Carrying a lower bound's operators from one geometry to the next: 6 electrons in 6 orbitals of TiOH⁺ with its O–H bond stretched to 1.45 Å

TiOH⁺, with its O–H bond stretched from 0.96 to 1.45 Å. It lies in the xy plane. We keep 6 electrons in 6 localized ROHF/def2-SVP orbitals of the triplet, and freeze the other 24. Filled in the mean field: 1 = sp(O), 2 = σ(O–H). Half filled: 3 = d(Ti), 4 = sd(Ti). Empty: 5 = σ*(O–H), 6 = dyz(Ti).

Let a_p and b_p remove an up and a down electron from orbital p, and E_pq = a_p†a_q + b_p†b_q. Then H = Σ h_pq E_pq + ½ Σ (pq|rs) (E_pq E_rs − δ_qr E_ps) is defined by these rounded integrals, with h_pq = h_qp and (pq|rs) = (qp|rs) = (rs|pq). Any others are set to zero. That can drop small repulsion integrals, apart from their mean field, which we add to h. With that and the rounding, this H is only a model of the active space. Energies are in millihartree.
h11 = −3415, h22 = −2902, h33 = −2198, h44 = −2097, h55 = −2248, h66 = −2282, h12 = −155, h13 = −4, h14 = 22, h15 = −51, h23 = −9, h24 = −10, h25 = −508, h35 = −4, h45 = 25
(11|11) = 863, (11|22) = 554, (11|33) = 258, (11|44) = 265, (11|55) = 472, (11|66) = 310, (22|22) = 601, (22|33) = 248, (22|44) = 254, (22|55) = 557, (22|66) = 285, (33|33) = 678, (33|44) = 538, (33|55) = 209, (33|66) = 593, (44|44) = 506, (44|55) = 216, (44|66) = 525, (55|55) = 609, (55|66) = 240, (66|66) = 613
(12|12) = 58, (14|14) = 7, (15|15) = 38, (16|16) = 10, (24|24) = 4, (25|25) = 178, (26|26) = 4, (34|34) = 27, (36|36) = 24, (46|46) = 13, (56|56) = 2
(11|12) = 11, (11|13) = 5, (11|14) = −37, (11|15) = 9, (11|23) = 3, (11|24) = −17, (11|25) = 193, (11|34) = −2, (11|35) = 3, (11|45) = −14, (22|12) = 48, (22|13) = 3, (22|14) = −21, (22|15) = 34, (22|23) = −2, (22|24) = −9, (22|25) = 82, (22|35) = 4, (33|12) = −19, (33|13) = −4, (33|14) = 28, (33|15) = −12, (33|23) = 4, (33|24) = 22, (33|25) = 42, (33|34) = 4, (33|35) = −10, (33|45) = −6, (44|12) = −16, (44|13) = −3, (44|14) = 25, (44|15) = −10, (44|23) = 2, (44|24) = 21, (44|25) = 43, (44|34) = 3, (44|35) = −7, (44|45) = −6, (55|12) = 40, (55|13) = 3, (55|14) = −19, (55|15) = 32, (55|23) = −4, (55|24) = −11, (55|25) = −17, (55|35) = 6, (55|45) = 6, (66|12) = −15, (66|13) = −3, (66|14) = 25, (66|15) = −9, (66|23) = 4, (66|24) = 22, (66|25) = 61, (66|34) = 15, (66|35) = −7, (66|45) = −7
(12|13) = 2, (12|14) = −10, (12|15) = 45, (12|24) = −3, (12|25) = 5, (13|15) = 2, (13|34) = 2, (14|15) = −8, (14|24) = 3, (14|25) = −6, (15|24) = −2, (15|25) = 6, (16|26) = 2, (16|56) = 2, (23|25) = 3, (25|35) = −2, (25|45) = −10, (26|56) = 3, (36|46) = −3

E₀ is the lowest energy of this finite-basis H for 6 electrons with total spin 1. ⟨H⟩ is linear in the moments γ_pq = ⟨E_pq⟩ and Γ(pq|rs) = ⟨E_pq E_rs⟩ − δ_qr γ_ps, the spin-free one- and two-electron reduced density matrices (RDMs). As H is real, we can take the state to be real, with γ_pq = γ_qp and Γ(pq|rs) = Γ(rs|pq) = Γ(qp|sr). Minimizing ⟨H⟩ over all values of the moments that meet a chosen set of necessary conditions is a semidefinite program, and gives a lower bound (the variational 2-RDM method, or bootstrap).

Our operators are the excitations E_pq, the triplet excitations M_pq = √6 b_p†a_q, the singlet pairs S_pq = b_q a_p + b_p a_q, the triplet pairs T_pq = √6 a_q a_p, the hole pairs S† and T†, and c_p = √2 a_p and c†. The square roots only clear fractions. Averaging a state over all directions of its spin leaves γ and Γ unchanged, so we always do so, for trial states too. Then γ and Γ determine the averages of our operators' products. Normal ordering gives
⟨E_pq†E_rs⟩ = δ_pr γ_qs + Γ(qp|rs)
⟨M_pq†M_rs⟩ = 3δ_pr γ_qs − Γ(qp|rs) − 2Γ(qs|rp)
⟨S_pq†S_rs⟩ = Γ(pr|qs) + Γ(ps|qr)
⟨T_pq†T_rs⟩ = Γ(pr|qs) − Γ(ps|qr)
For holes, add 2δ_pq w_rs + 2δ_rs w_pq − δ_ps w_rq − δ_rq w_ps to each Γ(pq|rs), where w = δ − γ.

The N-representability conditions that we impose are:
- Sum rules, two for the number of electrons and one for the total spin: Σ γ_pp = 6, Σ_r Γ(pq|rr) = 5γ_pq and Σ Γ(pq|qp) = −10.
- Box bounds: 0 ≤ γ_pp ≤ 2, 0 ≤ Γ(pp|qq) ≤ 4, and any other γ is within ±1 and Γ within ±2.
- ⟨A†A⟩ ≥ 0 for each single operator A above.
- The square O†O has ⟨O†O⟩ ≥ 0 for every real combination O of the operators in a chosen basis, so that their moment matrix ⟨A†B⟩ is positive semidefinite. It has a block for each type of operator, and the constant 1 counts as type E. Complete blocks give the P (S, T), Q (S†, T†) and G (E, M) conditions.

This H is small enough to diagonalize, so we do that first. To make a trial state, we take the main kets of the exact lowest state, and optimize and round their amplitudes. This trial state, which we don't normalize, gives an upper bound. In its kets, pq creates the singlet pair a_p†b_q† + a_q†b_p†, pp creates a_p†b_p†, and a lone p creates a_p†.
ψ = 500|11 22 3 4⟩ − 103|11 55 3 4⟩ − 19|11 25 3 4⟩ − 9|22 55 3 4⟩ + 8|11 55 2 3⟩ − 8|12 55 3 4⟩ + 7|15 22 3 4⟩ − 3|11 33 4 5⟩ − 2|11 44 2 3⟩ − 2|11 55 2 4⟩ − 2|22 44 3 5⟩ − 2|22 66 3 4⟩ + |25 44 1 3⟩
Its energy is U ≈ −10852.427, and its correlation energy, counted from its first ket, is 37. The orbitals hold 2.00, 1.92, 1.00, 1.00, 0.09 and 0.00 electrons, each rounded separately. By the gap we mean U minus the lower bound, and by a gain or loss a rise or fall of the lower bound. We also solve with complete blocks beforehand, and use that bound and E₀ to judge our progress and decide when to stop.

We start from 109 operators, and add 2 by a quick search that, after each solve, takes the candidate with the highest estimated gain per operator. That gives this basis:
Complete blocks: E, M, S, T
Block S†: S11†, S55†
The bound is then −10855.80.

At each step we look for single operators or small groups that would rule out the current minimizer, and shortlist them, mainly by cheap estimates that use ψ. We try each candidate by solving again, and keep the one that raises the bound most per operator. Those that we show or work through are picked afterwards: the winner, and a sample that favours large gains and violations. Choices are made before rounding, and ties or very near ties are broken arbitrarily. Gains, losses and computed bounds follow from the rounded gaps, so a very small gain or loss shows as zero. Moments, matrix entries, weights and other diagnostics are each rounded from unrounded values, so they can disagree in the last digits, or show as zero when small. Numbers are computed in floating point unless they are called proved. Proved bounds are rounded outwards, and the windows between them come from the printed numbers, as do percentages. By the minimizer we mean the optimal moments, taken near their analytic centre if they aren't unique.

The dual solution is a certificate: it writes ⟨H⟩ as the bound plus nonnegative terms, such as weighted squares. A term's slack is its value in ψ, so the slacks add up to the gap and show where the bound, or ψ, falls short. In a tight certificate, an operator's square can therefore have a large weight only if the operator nearly annihilates ψ. A certificate's split into squares isn't unique, so squares that we quote in different places can come from different splits. If a square averages to −v at the minimizer, forcing it up to zero should raise the bound by about kv²/2, where k is its stiffness. A new operator often gains more than that, since it allows other squares too. One extra solve gives the stiffness of every square: 1/k = gᵀ(∇²Φ)⁻¹g, where g is the gradient of that average with respect to the independent moments, and Φ = −μ Σ log det is the interior-point solver's barrier, summed over the blocks and scalar inequalities, at the central path's point with μ = gap/200. These estimates can be a poor guide, so we leave them out at steps where box bounds account for much of the gap, and out of a step's table, or its set of worked examples, if that has an estimate far above the gap.

Step 1. The gap is 3.37. We try 19 candidates, and show 6.
Slack in each block or other part of the certificate, leaving out any that rounds to zero: single operators 0.01, E 1.53, M 1.15, S 0.50, S† 0.18.
The off-diagonal moments that lower the minimizer's energy most, relative to ψ, are Γ(11|25) = −0.122 (−0.115 in ψ; coefficient 386 in ⟨H⟩, counting every term with this moment), Γ(15|15) = −0.08 (−0.03 in ψ; coefficient 38 in ⟨H⟩) and Γ(25|25) = −0.403 (−0.394 in ψ; coefficient 178 in ⟨H⟩).
add | lowest eigenvector of the enlarged matrix | eigenvalue −v | eigenvector's square in ψ | k | kv²/2 | gain
S12† | 0.8 S11† − 0.7 S12† + 0.04 S55† | −0.0065 | 0.0015 | 9200 | 0.19 | 0.31
S22† | 0.7 S22† + 0.7 S11† + 0.2 S55† | −0.056 | 0.0017 | 640 | 1.0 | 1.62
S22†, S44† | 0.6 S22† + 0.6 S44† + 0.5 S11† + 0.1 S55† | −0.18 | <0.001 | 21 | 0.34 | 1.91
S24† | 0.9 S11† − 0.4 S24† + 0.04 S55† | −0.0073 | 0.010 | 770 | 0.02 | 0.06
S33† | 0.8 S11† − 0.6 S33† + 0.03 S55† | −0.010 | 0.0009 | 49 | <0.01 | 0.00
T15†, T25† | 0.7 T15† + 0.7 T25† | −0.0048 | 0.00015 | 6900 | 0.08 | 0.07
We keep S22†, which puts a singlet pair into σ(O–H). To see why S22† and S55† go together, note that S22†|11 55 3 4⟩ = S55†|11 22 3 4⟩. These kets have amplitudes −103 and 500 in ψ, so they cancel in S22† + 0.21 S55†. Its square averages to 0.0002 in ψ, against 0.16 for S22† alone. The new certificate has S22† in the square of S11† + 0.58 S22† + 0.14 S55†, with weight 58.

In tables, O combines the new operators, and perhaps some already in the basis, so that its square has a negative average at the minimizer.

Steps 2 to 5, showing only what we keep:
step | gap | add | O | ⟨O†O⟩ | in ψ | gain
2 | 1.745 | S25† | S11† + 0.9 S25† | −0.037 | 0.0012 | 0.445
3 | 1.300 | S44† | S44† + 0.7 S22† | −0.13 | 0.080 | 0.246
4 | 1.054 | S66† | S11† + 0.8 S22† + 0.2 S55† + 0.05 S66† | −0.0084 | 0.010 | 0.207
5 | 0.847 | S45† | S11† − 0.1 S22† − 0.06 S45† | −0.0020 | 0.0027 | 0.128

With 5 operators added, the gap is 0.719. We stop here, and accept this gap against the 0.341 that complete blocks would leave. We try removing each operator in turn, and drop 34 that add little. We keep these, with a gap of 0.773:
Block E: all but E33, E36, E46, E63, E64 and E65
Block M: all but M33, M35, M36, M46, M56, M63, M64 and M66
Block S: all but S13, S14, S16, S23, S36, S46 and S56
Block S†: S11†, S22†, S25†, S44†, S45†, S55†, S66†
Block T: T36, T46

The sum-of-squares certificate for the conditions that we chose, rounded to rational numbers and verified in exact arithmetic, proves E₀ ≥ −10853.201. These are some of its main squares:
weight | operator | slack
429 | E22 + 0.98 E55 + 0.85 E11 − 3.85 + … | 0.05
216 | E25 + 0.21 E52 + 0.19 E11 − 0.28 + … | 0.06
41 | M25 + 0.5 M55 − 0.45 M11 + 0.28 M12 + … | 0.02
34 | S55 − 0.69 S25 + 0.18 S22 + 0.09 S45 + … | 0.02
The sum E22 + E55 counts the electrons in σ(O–H) and σ*(O–H) together, and that number fluctuates much less than its parts: its variance is 0.0024 in ψ, against 0.16 for E22 alone.
Note that E25|11 55 3 4⟩ = E52|11 22 3 4⟩. These kets have amplitudes −103 and 500 in ψ, so they cancel in E25 + 0.21 E52. Its square averages to 0.0066 in ψ, against 0.087 for E25 alone.
Note that S55|11 55 3 4⟩ = S22|11 22 3 4⟩. These kets have amplitudes −103 and 500 in ψ, so they cancel in S55 + 0.21 S22. Its square averages to 0.0044 in ψ, against 0.17 for S55 alone.

With the trial state, we have proved −10853.201 ≤ E₀ ≤ −10852.427, a window of 0.774, or 2.1% of ψ's correlation energy. Our earlier diagonalization gave E₀ ≈ −10852.484, so the lower bound is off by 0.717 and the upper by 0.057.

The next geometry: 6 electrons in 6 orbitals of TiOH⁺ with its O–H bond stretched to 1.75 Å. We number each geometry's orbitals to match the last as well as we can, by their names, integrals and mean-field density, and carry each operator over by those numbers. H now has these integrals:
h11 = −3409, h22 = −2705, h33 = −2187, h44 = −2077, h55 = −2163, h66 = −2268, h12 = −72, h13 = −5, h14 = 21, h15 = −49, h23 = −15, h24 = −20, h25 = −544, h34 = 1, h35 = −2, h45 = 26
(11|11) = 869, (11|22) = 540, (11|33) = 254, (11|44) = 261, (11|55) = 444, (11|66) = 308, (22|22) = 526, (22|33) = 251, (22|44) = 254, (22|55) = 494, (22|66) = 285, (33|33) = 677, (33|44) = 534, (33|55) = 201, (33|66) = 592, (44|44) = 499, (44|55) = 207, (44|66) = 521, (55|55) = 572, (55|66) = 228, (66|66) = 613
(12|12) = 64, (14|14) = 8, (15|15) = 39, (16|16) = 11, (24|24) = 4, (25|25) = 178, (26|26) = 3, (34|34) = 27, (36|36) = 24, (45|45) = 2, (46|46) = 13, (56|56) = 2
(11|12) = 3, (11|13) = 5, (11|14) = −42, (11|15) = 16, (11|23) = 3, (11|24) = −14, (11|25) = 205, (11|35) = 3, (11|45) = −12, (22|12) = 30, (22|13) = 2, (22|14) = −17, (22|15) = 25, (22|24) = −6, (22|25) = 85, (22|34) = −2, (22|35) = 4, (33|12) = −19, (33|13) = −4, (33|14) = 30, (33|15) = −11, (33|23) = 6, (33|24) = 23, (33|25) = 48, (33|34) = 3, (33|35) = −12, (33|45) = −10, (44|12) = −16, (44|13) = −3, (44|14) = 26, (44|15) = −9, (44|23) = 4, (44|24) = 22, (44|25) = 49, (44|34) = 2, (44|35) = −8, (44|45) = −9, (55|12) = 35, (55|13) = 3, (55|14) = −17, (55|15) = 26, (55|23) = −4, (55|24) = −10, (55|25) = −31, (55|35) = 7, (55|45) = 9, (66|12) = −16, (66|13) = −2, (66|14) = 26, (66|15) = −8, (66|23) = 6, (66|24) = 23, (66|25) = 68, (66|34) = 14, (66|35) = −9, (66|45) = −10
(12|13) = 2, (12|14) = −8, (12|15) = 49, (12|23) = −2, (12|25) = −4, (13|34) = 2, (14|15) = −7, (14|24) = 3, (14|25) = −7, (15|25) = 7, (16|26) = 2, (16|56) = 2, (23|25) = 4, (25|35) = −3, (25|45) = −11, (26|36) = −2, (26|56) = 2, (36|46) = −3

As before, we first diagonalize H, solve with complete blocks, and make a trial state:
ψ = 200|11 22 3 4⟩ − 60|11 55 3 4⟩ − 15|11 25 3 4⟩ + 6|11 55 2 3⟩ + 3|11 22 3 5⟩ − 3|22 55 3 4⟩ − 2|11 33 4 5⟩ − 2|11 55 2 4⟩ − 2|12 55 3 4⟩ + 2|15 22 3 4⟩ − |22 66 3 4⟩ + |25 44 1 3⟩
Its energy is U ≈ −10583.884, and its correlation energy, counted from its first ket, is 54. The orbitals hold 2.00, 1.83, 1.00, 1.00, 0.18 and 0.00 electrons, each rounded separately.

With the same 82 operators, the bound is −10601.08 and the gap is 17.20. This is what removing some of them would lose, for the last H and for this one:
operator | loss before | loss now
E21 | 0.066 | 0.05
E26 | 9.00 | 8.02
E41 | 0.113 | 0.16
E42 | 0.043 | 0.05
M23 | 0.050 | 0.11
M44 | 0.018 | 0.04
M51 | 0.051 | 0.05
S45 | 0.116 | 0.29

Step 1. The gap is 17.20. We try 29 candidates, and show 9.
Slack by part: box bounds 16.0, E 0.6, M 0.4, S 0.1, S† 0.1.
Terms with most slack, taking at most one from each block: 4.0(2 − Γ(26|36)) has 8.0; 4.0(2 − Γ(26|63)) has 8.0.
(a) The minimizer has Γ(26|63) = 2 (0.00 in ψ; coefficient −4 in ⟨H⟩), γ66 = 0.01, Γ(26|62) = 0 and Γ(36|63) = −0.01. For O = E26 − E36,
⟨O†O⟩ = [γ66 + Γ(26|62)] + [γ66 + Γ(36|63)] − 2Γ(26|63) = 0.01 + 0.00 − 4.00 = −3.99, against less than 0.01 in ψ.
Adding E36 would constrain Γ(26|36) and Γ(26|63), whose box-bound terms have slack 8.0 + 8.0 = 16.0. It gains 15.69.
(b) The minimizer has Γ(26|36) = 2 (0.00 in ψ; coefficient −4 in ⟨H⟩), γ33 = 1.00, Γ(22|66) = 0 and Γ(33|66) = 0.01. For O = M26 + 0.8 M63,
⟨O†O⟩ = [3γ66 − 2Γ(22|66) − Γ(26|62)] + 0.64[3γ33 − 2Γ(33|66) − Γ(36|63)] − 4.8Γ(26|36) = 0.03 + 1.91 − 9.60 = −7.66, against 1.9 in ψ.
Adding M63 would constrain Γ(26|36) and Γ(26|63), whose box-bound terms have slack 8.0 + 8.0 = 16.0. It gains 7.41.
Gains from other candidates: E63 → 10.51; M36 → 14.28; M66 → 7.79; S23 → 7.95; S36 → 7.89; S23† → 6.20; T26 → 7.88.
We keep E36, which moves an electron from dyz(Ti) to d(Ti). Since E36 takes an electron from the nearly empty dyz(Ti), it nearly annihilates ψ, and its square averages to about 0 there. The new certificate has E36 in the square of E36 − 0.07 E26 − 0.07 E62, with weight 27, and its cross terms with E36 supply all of the coefficient −4 of Γ(26|63) in ⟨H⟩.

Step 2. The gap is 1.506. We try 30 candidates, and show 11.
Terms with most slack: the square of E36 − 0.22 E16 − 0.1 E26 − 0.08 E62 + … with weight 26 has 0.28; the square of S11† + 0.27 S22† + 0.27 S25† + 0.09 S55† + … with weight 88 has 0.16; the square of M14 + 0.65 M12 − 0.55 M15 − 0.3 M25 + … with weight 21 has 0.14.
(a) The minimizer has Γ(26|36) = 0.135 (0.00 in ψ; coefficient −4 in ⟨H⟩), Γ(22|33) = 1.82, Γ(23|32) = −0.94 and Γ(66|66) = 0.002. For O = S66 − 0.3 S23,
⟨O†O⟩ = 2Γ(66|66) + 0.09[Γ(22|33) + Γ(23|32)] − 1.2Γ(26|36) = 0.004 + 0.079 − 0.162 = −0.079, against 0.082 in ψ.
Adding S23 would give the enlarged matrix the lowest eigenvalue −0.080, whose eigenvector's square has stiffness 33, which suggests a gain of 0.11. It gains 0.251.
(b) The minimizer has γ55 = 0.180 (0.176 in ψ). For A = T25† and B = T12†,
⟨A†A⟩ = 6 − 3γ22 − 3γ55 + Γ(22|55) − Γ(25|52) = 0
⟨A†B⟩ = 3γ15 + Γ(12|25) − Γ(15|22) = 0.0021, ⟨B†B⟩ = 6 − 3γ11 − 3γ22 + Γ(11|22) − Γ(12|21) = 0.0002
So O = A − 0.9B has ⟨O†O⟩ = −0.0036, against 0.00033 in ψ.
Adding T12† and T25† would give eigenvalue −0.0020 and stiffness 10000, so we expect 0.020. They gain 0.034.
(c) The minimizer has Γ(15|15) = −0.043 (−0.027 in ψ; coefficient 39 in ⟨H⟩) and Γ(12|14) = 0.009 (0.000 in ψ; coefficient −16 in ⟨H⟩). For A = S11†, B = S22†, C = S24† and D = S55†,
⟨A†A⟩ = 4 − 4γ11 + 2Γ(11|11) = 0.0038
⟨A†B⟩ = 2Γ(12|12) = 0.0262, ⟨B†B⟩ = 4 − 4γ22 + 2Γ(22|22) = 0.3258
⟨A†C⟩ = 2Γ(12|14) = 0.0174, ⟨B†C⟩ = −2γ24 + 2Γ(22|24) = −0.001, ⟨C†C⟩ = 2 − γ22 − γ44 + Γ(22|44) + Γ(24|42) = 0.104
⟨A†D⟩ = 2Γ(15|15) = −0.0865, ⟨B†D⟩ = 2Γ(25|25) = −1.083, ⟨C†D⟩ = 2Γ(25|45) = 0.054, ⟨D†D⟩ = 4 − 4γ55 + 2Γ(55|55) = 3.610
So O = A + 0.9B − 0.3C + 0.3D has ⟨O†O⟩ = −0.0072, against 0.0086 in ψ.
Adding S24† would give eigenvalue −0.0050 and stiffness 1900, so we expect 0.024. It gains 0.066.
Gains from other candidates: M33 → 0.023; M36 → 0.016; M63 → 0.002; S46 → 0.000; S13† → 0.020; S23† → 0.015; T26 → 0.005; T15† and T25† → 0.084.
We keep S23, which takes a singlet pair from σ(O–H) and d(Ti). The new certificate has S23 in the square of S66 + 0.42 S33 + 0.34 S44 − 0.06 S23 + …, with weight 15, and its cross terms with S23 supply −3.7 of the coefficient −4 of Γ(26|36) in ⟨H⟩.

Step 3. The gap is 1.255. We try 30 candidates, and show 6.
Slack by part: E 0.59, M 0.36, S 0.15, S† 0.16.
add | eigenvector | −v | in ψ | k | kv²/2 | gain
M36, M56 | 0.7 M36 + 0.6 M56 − 0.4 M26 + 0.03 M16 + … | −0.046 | 0.0010 | 22 | 0.023 | 0.028
S12† | 0.9 S12† + 0.4 S44† + 0.09 S22† + 0.06 S11† + … | −0.017 | 0.0010 | 110 | 0.016 | 0.142
S24† | 0.8 S11† + 0.5 S22† − 0.3 S24† + 0.2 S55† + … | −0.0057 | 0.0057 | 1400 | 0.023 | 0.070
S33† | 0.7 S22† − 0.7 S33† + 0.2 S55† + 0.08 S25† + … | −0.033 | 0.0005 | 3.2 | 0.002 | 0.002
T13†, T14†, T25† | 0.8 T25† − 0.5 T13† − 0.3 T14† | −0.0044 | 0.00038 | 640 | 0.006 | 0.012
T15†, T25† | 0.7 T25† + 0.7 T15† | −0.0023 | 0.00024 | 25000 | 0.066 | 0.084
We keep S12†, which puts a singlet pair into sp(O) and σ(O–H). Since S12† puts an electron into the nearly full sp(O), it nearly annihilates ψ, and its square averages to only 0.0004 there. The new certificate has S12† in the square of S12† + 0.46 S11† + 0.23 S22† + 0.07 S25† + …, with weight 111, and its cross terms with S12† supply 15 of the coefficient 50 of Γ(15|22) in ⟨H⟩.

With 3 operators added, the gap is 1.113. We stop here, and accept this gap against the 0.589 that complete blocks would leave. We try removing each operator in turn, and drop 12 that add little. We keep these, with a gap of 1.196:
Block E: all but E33, E46, E61, E62, E63, E64 and E65
Block M: all but M26, M31, M32, M33, M35, M36, M41, M42, M46, M53, M56, M62, M63, M64 and M66
Block S: all but S12, S13, S14, S15, S16, S26, S36, S46 and S56
Block S†: S11†, S12†, S22†, S25†, S44†, S45†, S55†, S66†
Block T: T36, T46

The sum-of-squares certificate for the conditions that we chose, rounded to rational numbers and verified in exact arithmetic, proves E₀ ≥ −10585.081. These are some of its main squares:
weight | operator | slack
368 | E55 + 0.98 E22 + 0.89 E11 − 3.97 + … | 0.10
172 | E25 + 0.56 E11 + 0.3 E52 − 1.3 + … | 0.09
29 | S55 − 0.74 S25 + 0.24 S22 + 0.15 S45 + … | 0.05
17 | M11 − 0.84 M25 + 0.69 M15 + 0.37 M22 + … | 0.02
The sum E22 + E55 counts the electrons in σ(O–H) and σ*(O–H) together, and that number fluctuates much less than its parts: its variance is 0.0024 in ψ, against 0.31 for E55 alone.

With the trial state, we have proved −10585.081 ≤ E₀ ≤ −10583.883, a window of 1.198, or 2.2% of ψ's correlation energy. Our earlier diagonalization gave E₀ ≈ −10583.994, so the lower bound is off by 1.087 and the upper by 0.111.

Here is a summary, with the gap that each H has if we give it the final basis, or complete blocks:
O–H in Å | gap at first | added | dropped | kept | gap then | with the final basis | with complete blocks
1.45 | 3.37 | 5 | 34 | 82 | 0.773 | 0.731 | 0.341
1.75 | 17.20 | 3 | 12 | 73 | 1.196 | 1.196 | 0.589